Sums of squares for a spin-½ chain with XIZ, ZIX, XZ, ZX and X terms

Each site n ∈ ℤ has a spin ½, with Pauli matrices Xₙ, Yₙ, Zₙ, and

H = Σₙ [−XₙZₙ₊₂ − ZₙXₙ₊₂ + 0.75 (XₙZₙ₊₁ + ZₙXₙ₊₁) + 1.5 Xₙ].

Bound the ground-state energy per site, e, by writing H as a constant plus squares.

Bounds are rounded outwards (lower ones down, upper ones up). Gaps come from the printed numbers.

Term by term, e ≥ −5. Anticommuting terms do better, with a term shared among its translates where that helps: (−X₁Z₃ + 1.5X₃)² = 3.25, (−Z₁X₃ + 0.375X₁Z₂ + 0.375X₂Z₃)² = 1.28125 and (0.375Z₁X₂ + 0.375Z₂X₃)² = 0.28125, so e ≥ −√3.25 − √1.28125 − √0.28125 ≥ −3.466.

A square A†A has a nonnegative mean, and a Pauli string's lies in [−1, 1]. Write ≃ for equality once summed over translates.
A = 12 + 5X₂ − 3Z₂ + 7Z₁X₂ − 9Z₂X₄ has A†A = 308 + 70Z₁ + 120X₂ − 72Z₂ + 54X₄ + 168Z₁X₂ − 216Z₂X₄ ≃ 308 + 174X₁ − 2Z₁ + 168Z₁X₂ − 216Z₁X₃.
B = 11 + 4X₂ + 3Z₂ + 6X₁Z₂ − 8X₂Z₄ has B†B = 246 + 36X₁ + 88X₂ + 66Z₂ − 64Z₄ + 132X₁Z₂ − 176X₂Z₄ ≃ 246 + 124X₁ + 2Z₁ + 132X₁Z₂ − 176X₁Z₃.
The summand of H is then ≃ 0.00446 A†A + 0.00568 B†B − 2.77096 + 0.01964 X₁ − 0.00244 Z₁ + 0.00024 X₁Z₂ + 0.00072 Z₁X₂ − 0.00032 X₁Z₃ − 0.03664 Z₁X₃, so e ≥ −2.83096, after subtracting the sizes of the leftover strings.

A better choice:
C = 6 + 2X₃ + 3X₂Z₃ − 5X₁Z₃ − 4X₃Z₅ + 2Z₃X₅ has C†C = 94 + 24X₃ − 16Z₅ − 30X₁X₂ + 36X₂Z₃ − 60X₁Z₃ − 48X₃Z₅ − 16Y₃Y₅ + 24Z₃X₅ + 12X₂X₅ − 20X₁X₅ ≃ 94 + 24X₁ − 16Z₁ − 30X₁X₂ + 36X₁Z₂ − 108X₁Z₃ − 16Y₁Y₃ + 24Z₁X₃ + 12X₁X₄ − 20X₁X₅.
D = 6 + 7X₂ − 10iY₂ − 5Z₂ + 7X₁X₂ − 8iX₁Y₂ − 4X₁Z₂ + 8Z₁X₂ has D†D = 403 + 298X₁ + 112Z₁ + 248X₂ + 192Z₂ + 244X₁X₂ + 204X₁Z₂ − 64Y₁Y₂ + 96Z₁X₂ + 160Z₁Z₂ ≃ 403 + 546X₁ + 304Z₁ + 244X₁X₂ + 204X₁Z₂ − 64Y₁Y₂ + 96Z₁X₂ + 160Z₁Z₂.
E = 12 + 4X₃ − 3Z₃ − X₂X₃ + 2X₂Z₃ + 5Z₂X₃ − 3X₁Z₃ − 5Z₁X₃ − 5Z₃X₅ has E†E = 258 + 18X₁ − 40Z₁ − 20X₂ + 40Z₂ + 96X₃ − 72Z₃ + 30X₅ − 12X₁X₂ + 10Z₁X₂ − 50Z₁Z₂ − 24X₂X₃ + 48X₂Z₃ + 20Y₂Y₃ + 120Z₂X₃ − 72X₁Z₃ + 30Y₁Y₃ − 120Z₁X₃ − 120Z₃X₅ − 20X₂X₅ + 30X₁X₅ ≃ 258 + 124X₁ − 72Z₁ − 36X₁X₂ + 48X₁Z₂ + 20Y₁Y₂ + 130Z₁X₂ − 50Z₁Z₂ − 72X₁Z₃ + 30Y₁Y₃ − 240Z₁X₃ − 20X₁X₄ + 30X₁X₅.
The summand of H is then ≃ 0.0062 C†C + 0.00142 D†D + 0.00464 E†E − 2.35218 + 0.00052 X₁ + 0.0016 Z₁ + 0.00656 X₁X₂ + 0.0144 X₁Z₂ − 0.00192 Y₁Y₂ + 0.01048 Z₁X₂ + 0.0048 Z₁Z₂ + 0.00368 X₁Z₃ − 0.04 Y₁Y₃ − 0.0352 Z₁X₃ + 0.0184 X₁X₄ − 0.0152 X₁X₅, so e ≥ −2.50494, after subtracting the sizes of the leftover strings.

Matrix-product states of bond dimension χ give e ≤ −1.986 (χ = 2), −2.017 (χ = 4) and −2.018 (χ = 8 to 32). From its unrounded means, the best has ⟨C†C⟩ = 20.6, ⟨D†D⟩ = 46 and ⟨E†E⟩ = 42. With their weights these contribute 0.128 + 0.065 + 0.195 = 0.388 to its excess of about 0.487 over −2.50494, and the leftover strings the rest. The best product state found has −1.897, which puts the correlation energy at about 0.121. Gaps to −2.018 below are fractions of that.

A semidefinite program finds the best squares built from all strings, of limited length, in a window of sites, with leftover terms of H bounded by their size:

most factors | most sites spanned | window | strings | e ≥ | gap | time
1 | 1 | 4 | 13 | −3.023 | 831% | 0.02 s
1 | 1 | 12 | 37 | −3.022 | 830% | 0.03 s
2 | 2 | 4 | 40 | −2.433 | 343% | 0.03 s
2 | 2 | 10 | 112 | −2.398 | 314% | 0.3 s
2 | 3 | 6 | 100 | −2.089 | 59% | 0.2 s
3 | 3 | 4 | 112 | −2.404 | 319% | 0.1 s
3 | 3 | 6 | 208 | −2.072 | 45% | 2 s
2 | 3 | 10 | 184 | −2.062 | 36% | 2 s

So −2.062 ≤ e ≤ −2.018. The lower bound comes from the row (2, 3, 10), by a separate certificate that is not printed. The row (2, 3, 6) falls from −2.089 to −2.098 when the squares may not use Xₙ anywhere, −2.097 without Zₙ, −2.095 without ZₙZₙ₊₂, −2.093 without Yₙ, −2.093 without YₙXₙ₊₂, −2.092 without the identity, −2.091 without XₙZₙ₊₂ and −2.091 without ZₙXₙ₊₂. Other strings, which it uses no more than these, were not tested.

uncertified mean | best row's optimum | trial state
XₙZₙ₊₂ | 0.532 | 0.505
ZₙXₙ₊₂ | 0.532 | 0.505
XₙZₙ₊₁ | −0.465 | −0.487
ZₙXₙ₊₁ | −0.465 | −0.487
Xₙ | −0.200 | −0.185
Zₙ | 0.097 | 0.128
XₙXₙ₊₁ | −0.282 | −0.331
YₙYₙ₊₁ | 0.147 | 0.115
ZₙZₙ₊₁ | −0.330 | −0.379